Charge transfer with seven strictly correlated electrons on 9 sites of a simple cubic lattice

A finite lattice model has seven electrons, at most two per site. The sites are A (0,0,0), B (1,0,0), C (4,1,0), D (4,0,1), E (4,1,1), F (3,2,1), G (4,2,1), H (3,2,2), J (4,2,2). The softened Coulomb pair energy 300/√(r² + 4) is rounded to w = 134, 122, 113, 106, 100, 95, 83, 80, 77, 75, 71, 65, 64, 60, 57 at squared distances r² = 1, 2, 3, 4, 5, 6, 9, 10, 11, 12, 14, 17, 18, 21, 24. A pair on one site has w = 150. For 0 ≤ x ≤ 1 the mean occupations are ρ = A 0.1 + x, B 0.1 + x, C 1.8 − x, D 1.4 − x, E 0.8, F 1.4 − x, G x, H 0.6, J 0.8. A plan is a mixture of configurations (lists of occupied sites) with these means, and V(x) is the least mean repulsion of any plan.

The pair energies are
    A   B   C   D   E   F   G   H   J
A 150 134  65  65  64  71  60  65  57
B     150  80  80  77  83  71  75  65
C         150 122 134 113 122  95 100
D             150 134 100 106  95 100
E                 150 122 134 113 122
F                     150 134 134 122
G                         150 122 134
H                             150 134
J                                 150

Lower bounds. For a potential u on the sites, let c be the least of repulsion minus summed u over the 2304 configurations. Averaging over a plan gives V(x) ≥ c + Σ u_i ρ_i(x), a line of slope u_A + u_B + u_G − u_C − u_D − u_F. Each u below is optimal at the stated x, and a configuration that attains c is in brackets.
1. At x = 0, u = (0, 78, 338, 306, 376, 329, 335, 279, 283) has c = 2171 − 1966 = 205 (ACCDEFH) and Σuρ = 2199.8 − 560x, so V ≥ 2404.8 − 560x.
2. At x = 1, u = (0, 47, 92, 64, 141, 126, 124, 88, 82) has c = 1990 − 541 = 1449 (AABEEGH) and Σuρ = 667.5 − 111x, so V ≥ 2116.5 − 111x.
3. Lines 1 and 2 cross at x ≈ 0.64, where u = (0, 74, 226, 191, 269, 240, 253, 200, 209) has c = 1984 − 1193 = 791 (ABCDFGJ) and Σuρ = 1520 − 330x, so V ≥ 2311 − 330x.
4. Lines 1 and 3 cross at x ≈ 0.41, where u = (0, 76, 241, 215, 283, 234, 245, 190, 199) has c = 2010 − 1248 = 762 (ABCDEFJ) and Σuρ = 1569.6 − 369x, so V ≥ 2331.6 − 369x.
5. Lines 2 and 3 cross at x ≈ 0.89, where u = (0, 73, 203, 175, 252, 237, 235, 199, 193) has c = 1984 − 1116 = 868 (ABCDFGJ) and Σuρ = 1424.9 − 307x, so V ≥ 2292.9 − 307x.
6. Lines 1 and 4 cross at x ≈ 0.38, where u = (0, 76, 330, 302, 372, 323, 334, 279, 288) has c = 2175 − 1945 = 230 (ACCDEFJ) and Σuρ = 2172 − 545x, so V ≥ 2402 − 545x.
7. Lines 3 and 4 cross at x ≈ 0.53, where u = (0, 74, 227, 202, 270, 231, 244, 190, 200) has c = 2010 − 1204 = 806 (ABCDEFJ) and Σuρ = 1512.2 − 342x, so V ≥ 2318.2 − 342x.
8. Lines 3 and 5 cross at x ≈ 0.79, where u = (0, 73, 224, 190, 268, 239, 252, 200, 209) has c = 1984 − 1187 = 797 (ABCDFGJ) and Σuρ = 1512.7 − 328x, so V ≥ 2309.7 − 328x.
9. Lines 1 and 6 cross at x ≈ 0.19, where u = (0, 76, 336, 304, 374, 329, 335, 279, 283) has c = 2171 − 1958 = 213 (ACCDEFH) and Σuρ = 2191.6 − 558x, so V ≥ 2404.6 − 558x.
10. Lines 4 and 7 cross at x ≈ 0.50, where u = (0, 76, 240, 214, 282, 233, 245, 190, 199) has c = 2010 − 1244 = 766 (ABCDEFJ) and Σuρ = 1564.2 − 366x, so V ≥ 2330.2 − 366x.

Upper bounds. At both ends, and wherever the highest line changes, a plan attains it:
x = 0: 0.4 CCDDFFJ + 0.4 CCDEFHJ + 0.1 ACDEEFH + 0.1 BCDEEFH costs 0.4·2434 + 0.4·2454 + 0.1·2209 + 0.1·2287 = 2404.8.
Lines 1 and 9, x = 0.2/2 = 0.1: 0.3 CCDEFHJ + 0.2 CCDDFFJ + 0.1 ACCDEFJ + 0.1 ACDEEFH + 0.1 BCDEFFJ + 0.1 BCDEFGH + 0.1 CCDDFHJ costs 0.3·2454 + 0.2·2434 + 0.1·2175 + 0.1·2209 + 0.1·2244 + 0.1·2246 + 0.1·2384 = 2348.8.
Lines 9 and 6, x = 2.6/13 = 0.2: 0.2 ACCDEFJ + 0.2 BCDEFFJ + 0.2 CCDDFHJ + 0.2 CCDEFHJ + 0.1 ACDEFGH + 0.1 BCDEFGH costs 0.2·2175 + 0.2·2244 + 0.2·2384 + 0.2·2454 + 0.1·2170 + 0.1·2246 = 2293.
Lines 6 and 4, x = 70.4/176 = 0.4: 0.3 ACDEFGH + 0.2 ACCDEHJ + 0.2 BCCDFJJ + 0.2 BCDEFFJ + 0.1 BCDEFGH costs 0.3·2170 + 0.2·2131 + 0.2·2167 + 0.2·2244 + 0.1·2246 = 2184.
Lines 4 and 10, x = 1.4/3 = 7/15: 11/30 ACDEFGH + 4/15 BCCDFJJ + 0.1 BCDEFGH + 1/15 ABCDEFJ + 1/15 ABCEEFJ + 1/15 ACCDEHJ + 1/15 BCDEFHJ costs (11/30)·2170 + (4/15)·2167 + 0.1·2246 + (1/15)·2010 + (1/15)·2078 + (1/15)·2131 + (1/15)·2200 = 2159.4.
Lines 10 and 7, x = 12/24 = 0.5: 0.4 ACDEFGH + 0.2 BCCDFJJ + 0.1 ABCDEFJ + 0.1 ABCEEFJ + 0.1 BCCDGHJ + 0.1 BCDEFHJ costs 0.4·2170 + 0.2·2167 + 0.1·2010 + 0.1·2078 + 0.1·2170 + 0.1·2200 = 2147.2.
Lines 7 and 3, x = 7.2/12 = 0.6: 0.2 ABCDFGJ + 0.2 ABCEEFJ + 0.2 ACDEFGH + 0.2 BCDEFHJ + 0.1 ACCDGHJ + 0.1 BCCDGHJ costs 0.2·1984 + 0.2·2078 + 0.2·2170 + 0.2·2200 + 0.1·2096 + 0.1·2170 = 2113.
Lines 3 and 8, x = 1.3/2 = 0.65: 0.2 ABCDFGJ + 0.2 ABCEEFJ + 0.2 BCDEFHJ + 0.15 ACCDGHJ + 0.15 ACDEFGH + 0.05 ABCDGGH + 0.05 BBCEGHJ costs 0.2·1984 + 0.2·2078 + 0.2·2200 + 0.15·2096 + 0.15·2170 + 0.05·1988 + 0.05·2096 = 2096.5.
Lines 8 and 5, x = 16.8/21 = 0.8: 0.2 ABCDFGJ + 0.2 ABCDGGH + 0.2 ABCEEFJ + 0.2 ACDEFHJ + 0.1 ABCEGHJ + 0.1 BBCEGHJ costs 0.2·1984 + 0.2·1988 + 0.2·2078 + 0.2·2127 + 0.1·2023 + 0.1·2096 = 2047.3.
Lines 5 and 2, x = 176.4/196 = 0.9: 0.3 ABCDFGJ + 0.3 ABCEGHJ + 0.1 ABCDGGH + 0.1 ABCEEFJ + 0.1 ABCEEHJ + 0.1 ABDEFGH costs 0.3·1984 + 0.3·2023 + 0.1·1988 + 0.1·2078 + 0.1·2040 + 0.1·2039 = 2016.6.
x = 1: 0.4 ABCDFGJ + 0.4 ABCEGHJ + 0.1 AABEEGH + 0.1 ABBEEGH costs 0.4·1984 + 0.4·2023 + 0.1·1990 + 0.1·2037 = 2005.5.
Mixing neighbouring plans attains it in between, so V is exact throughout. Its greatest sag below its end-to-end chord is 61.08, and relative to that the largest gap was 88% with 2 lines, 7.7% with 3, 4.8% with 4 or 5, 1.4% with 6, 0.45% with 7, 0.28% with 8 and 0.15% with 9.

At a kink two potentials are optimal, so their difference stops a combination of counts n from fluctuating:
x | slope | in every optimal plan
0.1 | −560 → −558 | n(BCDE) = 4
0.2 | −558 → −545 | 5n(J) − n(G) − 2n(DE) − 6n(CF) = −17, and also n(DE) = 2
0.4 | −545 → −369 | 89n(AB) + 2n(D) = 91
7/15 | −369 → −366 | n(CDEF) = 4
0.5 | −366 → −342 | 13n(J) + 12n(AH) + 11n(G) + 10n(BF) − n(C) = 44, and also n(AHJ) = 2
0.6 | −342 → −330 | n(H) − 9n(AB) − 10n(CE) − 20n(D) = −48, and also n(ABH) = 2
0.65 | −330 → −328 | n(AHJ) − n(C) = 1
0.8 | −328 → −307 | 16n(AB) + 15n(H) + 14n(F) + n(D) − n(G) − 5n(C) = 41, and also n(C) = 1
0.9 | −307 → −111 | 111n(A) + 85n(B) = 196
For any bias b between −307 and −111, V(x) − bx is least at x = 0.9.